Bounds on the lowest ²B₂ and ⁴B₂ levels of He₂H₃⁴⁺ (regular pentagon, R = 1.5 bohr)

Three electrons move in the continuum around fixed nuclei: He(1), H(1), He(2), H(2) and H(3) go round a regular pentagon of side R, where R = 1.5. In atomic units Ĥ = h₁ + h₂ + h₃ + 1/r₁₂ + 1/r₁₃ + 1/r₂₃, with h = −∇²/2 − 2/r_He(1) − 1/r_H(1) − 2/r_He(2) − 1/r_H(2) − 1/r_H(3). Energies omit the nuclear repulsion, 1/1.5 + 4·2/1.5 + 2·1/2.427 + 2·2/2.427 + 4/2.427 ≈ 10.120. The point group is C2v, with He(1) at (0, 1.21, 0.28), H(1) at (0, 0, 1.16) and H(2) at (0, −0.75, −1.14) and the others placed by symmetry. In each of the sectors ²B₂ (transforming like y) and ⁴B₂, the levels are E₀ ≤ E₁ ≤ …, with each multiplet counted once. Enclose E₀.

Bounds are rounded outwards (lower ones and ρ down, upper ones up). Percentage gaps come from the printed numbers.

The simplest bound unites the centres. With the hydrogen-like g_A = −∇²/2 − 7/r_A, h = (2/7)g_He(1) + (1/7)g_H(1) + (2/7)g_He(2) + (1/7)g_H(2) + (1/7)g_H(3), so dropping the repulsion and filling each g's shells gives at least −55.125 for doublets (1s² 2s) and −36.75 for quartets (1s 2s 2p). The states of h below −1.18 are counted by the eigenvalues above 1 of its Birman–Schwinger kernel. Expanding that in 1925 Sturmians, with a bound on the rest, shows that eigenvalue number 28 is at most 0.975, so there are only 27: 11×a₁ + 7×b₂ + 6×b₁ + 3×a₂. Gaussian orbitals |i⟩ approximate those, and 2×b₂ + 3×a₁ + a₂ + b₁ more allow for correlation. Bounds on their residuals prove h ≥ Σ eᵢ|i⟩⟨i| − 1.18(1 − P), where P projects on all 34. These are the main ones used below, with their radius about the centre of charge, their mean inverse distance from each kind of centre (which shows where they sit) and their e:

orbital | √⟨r²⟩ | ⟨1/r_He(1)⟩ | ⟨1/r_H(1)⟩ | ⟨1/r_H(2)⟩ | e
1a₁ | 1.27 | 1.09 | 0.80 | 0.62 | −4.855
1b₂ | 1.42 | 1.28 | 0.66 | 0.57 | −4.480
2a₁ | 1.53 | 0.61 | 0.70 | 0.95 | −3.548
3a₁ | 1.56 | 0.89 | 1.08 | 0.52 | −3.132
1b₁ | 1.7 | 0.59 | 0.60 | 0.54 | −2.856
2b₂ | 1.8 | 0.61 | 0.48 | 0.91 | −2.729
4a₁ | 2.1 | 0.55 | 0.62 | 0.54 | −2.450
1a₂ | 2.1 | 0.58 | 0.49 | 0.47 | −2.225
5a₁ | 2.3 | 0.48 | 0.50 | 0.48 | −2.091

Without repulsion a configuration has its bare energy, the sum of its e. Bazley's projection restores part of the repulsion: by Cauchy–Schwarz, 1/r₁₂ is at least the operator that is (Q r₁₂ Q)⁻¹ on a set Q of orbital pairs and 0 elsewhere. One use of it is to split Ĥ into pairs, as half the sum of hᵢ + hⱼ + 2/rᵢⱼ. Each term is then above −8.410 (³B₂) as a triplet and −8.503 (¹A₁) as a singlet. That gives (3/4)(−8.410 − 8.503) ≥ −12.685 for doublets, which have on average 3/2 pairs of each kind, and (3/2)(−8.410) ≥ −12.615 for quartets, whose three pairs are all triplets. With the three projected repulsions kept together, a state with an electron outside P is only known to lie above the other two electrons' bound plus that electron's −1.18. That is a ceiling on the bounds, at −9.039 − 1.18 = −10.219 for doublets and −8.864 − 1.18 = −10.044 for quartets. With all pairs in Q, the sectors with the lowest bounds are:

sector | lowest configuration | bare | configurations | E₀ ≥
²B₂ | (1a₁)² 1b₂ | −4.855 − 4.855 − 4.480 = −14.190 | 3373 | −12.246
²A₁ | 1a₁ (1b₂)² | −4.855 − 4.480 − 4.480 = −13.815 | 3458 | −11.871
²B₁ | (1a₁)² 1b₁ | −4.855 − 4.855 − 2.856 = −12.566 | 3171 | −10.845
²A₂ | 1a₁ 1b₂ 1b₁ | −4.855 − 4.480 − 2.856 = −12.191 | 3088 | −10.627
⁴B₂ | 1a₁ 1b₂ 2a₁ | −4.855 − 4.480 − 3.548 = −12.883 | 1538 | −11.371
⁴A₂ | 1a₁ 1b₂ 1b₁ | −4.855 − 4.480 − 2.856 = −12.191 | 1478 | −10.691
⁴A₁ | 1a₁ 1b₂ 2b₂ | −4.855 − 4.480 − 2.729 = −12.064 | 1498 | −10.621
⁴B₁ | 1a₁ 1b₂ 1a₂ | −4.855 − 4.480 − 2.225 = −11.560 | 1470 | −10.172

The next bare energies in ²B₂ are 1a₁ 1b₂ 2a₁ at −12.883, 1a₁ 1b₂ 3a₁ at −12.467 and (1a₁)² 2b₂ at −12.439. The next bare energies in ⁴B₂ are 1a₁ 1b₂ 3a₁ at −12.467, 1a₁ 1b₂ 4a₁ at −11.785 and 1a₁ 1b₂ 5a₁ at −11.426. With Q limited to pairs of the lowest orbitals (35 s in all), the ceiling and the first two levels' bounds are:

orbitals | ²B₂ ceiling | E₀ ≥ | E₁ ≥ | ⁴B₂ ceiling | E₀ ≥ | E₁ ≥
2 | −10.258 | −12.443 | −12.386 | −10.074 | −12.443 | −12.027
3 | −10.253 | −12.378 | −12.027 | −10.074 | −12.027 | −11.468
4 | −10.250 | −12.342 | −11.800 | −10.063 | −11.456 | −11.334
6 | −10.247 | −12.332 | −11.333 | −10.062 | −11.424 | −11.333
9 | −10.233 | −12.308 | −11.306 | −10.054 | −11.409 | −10.967
13 | −10.231 | −12.293 | −11.289 | −10.051 | −11.394 | −10.935
27 | −10.227 | −12.277 | −11.275 | −10.049 | −11.383 | −10.918
30 | −10.222 | −12.265 | −11.268 | −10.047 | −11.377 | −10.895
34 | −10.219 | −12.246 | −11.260 | −10.044 | −11.371 | −10.887

For a normalized ψ of K symmetrized correlated Gaussians, λ = ⟨Ĥ⟩ is an upper bound and r = (Ĥ − λ)ψ is the residual. If λ < ρ ≤ E₁, then (Ĥ − E₀)(Ĥ − ρ) ≥ 0, which gives Temple's E₀ ≥ λ − ‖r‖²/(ρ − λ). Even with half its kinetic energy, h is certified to stay above −7.7. So with T the electrons' kinetic energy and any s > 0, Ĥ + c ≥ (T + s)/2 for c = 23.1 + s/2. Dividing the product by Ĥ + c discounts the residual's short wavelengths, and gives the weighted bound E₀ ≥ λ − μ(ρ + c)/(ρ − λ) for a certified μ ≥ 2⟨r|(T + s)⁻¹|r⟩. Both norms are rounded up far enough to cover the rounding of λ.

²B₂ has ρ = −11.26, s = 5 and c = 25.6:

K | λ | ‖r‖² | μ | Temple's bound | weighted bound | seconds
4 | −11.988 | 8.67 | 0.204 | −23.9 | −16.007 | 0.3
8 | −12.074 | 7.68 | 0.128 | −21.51 | −14.329 | 0.5
16 | −12.125 | 4.68 | 0.0540 | −17.54 | −13.021 | 1.3
32 | −12.147 | 2.99 | 0.0220 | −15.52 | −12.503 | 4.0
64 | −12.156 | 1.85 | 0.00860 | −14.23 | −12.294 | 15
128 | −12.1593 | 1.01 | 0.00266 | −13.29 | −12.2018 | 66
256 | −12.1603 | 0.583 | 0.000720 | −12.808 | −12.1718 | 260

In the last row ρ − λ = 0.9003, so the weighted bound subtracts 0.000720·14.34/0.9003 ≤ 0.0115.

⁴B₂ has ρ = −10.887, s = 5 and c = 25.6:

K | λ | ‖r‖² | μ | Temple's bound | weighted bound | seconds
4 | −11.183 | 6.90 | 0.146 | −34.5 | −18.441 | 0.2
8 | −11.265 | 5.54 | 0.0991 | −26.0 | −15.123 | 0.4
16 | −11.306 | 4.00 | 0.0462 | −20.86 | −12.929 | 1.3
32 | −11.327 | 2.80 | 0.0185 | −17.70 | −11.946 | 4.8
64 | −11.335 | 1.70 | 0.00648 | −15.13 | −11.548 | 19
128 | −11.3377 | 0.896 | 0.00175 | −13.33 | −11.3949 | 66
256 | −11.3384 | 0.560 | 0.000479 | −12.58 | −11.3541 | 240

In the last row ρ − λ = 0.4514, so the weighted bound subtracts 0.000479·14.713/0.4514 ≤ 0.0157.

Here are the lower bounds together. In brackets is each one's gap to the best upper bound, relative to the ionization energy (the ion's ground energy, from a separate trial function, less this level's upper bound: −9.018 + 12.160 = 3.142 for ²B₂) and the mean electron repulsion (1.483 for ⁴B₂).

method | ²B₂ | ⁴B₂
united centres | −55.125 (1367%) | −36.75 (1714%)
bare | −14.190 (65%) | −12.883 (104%)
pairs | −12.685 (17%) | −12.615 (86%)
Bazley, 34 orbitals | −12.246 (2.7%) | −11.371 (2.2%)
Temple | −12.808 (21%) | −12.58 (84%)
weighted | −12.1718 (0.37%) | −11.3541 (1.1%)
E₀ ∈ | [−12.1718, −12.1603] | [−11.3541, −11.3384]

⁴B₂ − ²B₂ is in [0.8062, 0.8334], and the first row whose bound on ⁴B₂ proves that order is "Bazley, 34 orbitals". Adding at least 10.120 for the centres puts ²B₂ above −2.052, at least 2.795 above separated ground-state He + He⁺ + H⁺ + H⁺ + H⁺ (at most −(2 − 5/16)² − 2 ≤ −4.847, by a screened 1s² trial function). Adding at least 10.120 for the centres puts ⁴B₂ above −1.235, at least 3.265 above separated ground-state He⁺ + He⁺ + H + H⁺ + H⁺ (−2 − 2 − 1/2 = −4.5). The lowest doublet is ²B₂, as the same methods give ²A₁ ≥ −11.871, ²B₁ ≥ −10.845 and ²A₂ ≥ −10.627. The lowest quartet is ⁴B₂, as the same methods give ⁴A₂ ≥ −10.691, ⁴A₁ ≥ −10.621 and ⁴B₁ ≥ −10.172. The last trial functions have these means, which are not bounds (Σ runs over the electrons or their pairs, and equivalent centres are averaged):

state | kinetic energy | r₁₂ | Σ1/rᵢⱼ | Σ1/r_He(1) | Σ1/r_H(1) | Σ1/r_H(2)
²B₂ | 4.922 | 2.02 | 1.883 | 3.276 | 2.177 | 1.842
⁴B₂ | 5.257 | 2.26 | 1.483 | 2.948 | 2.038 | 2.124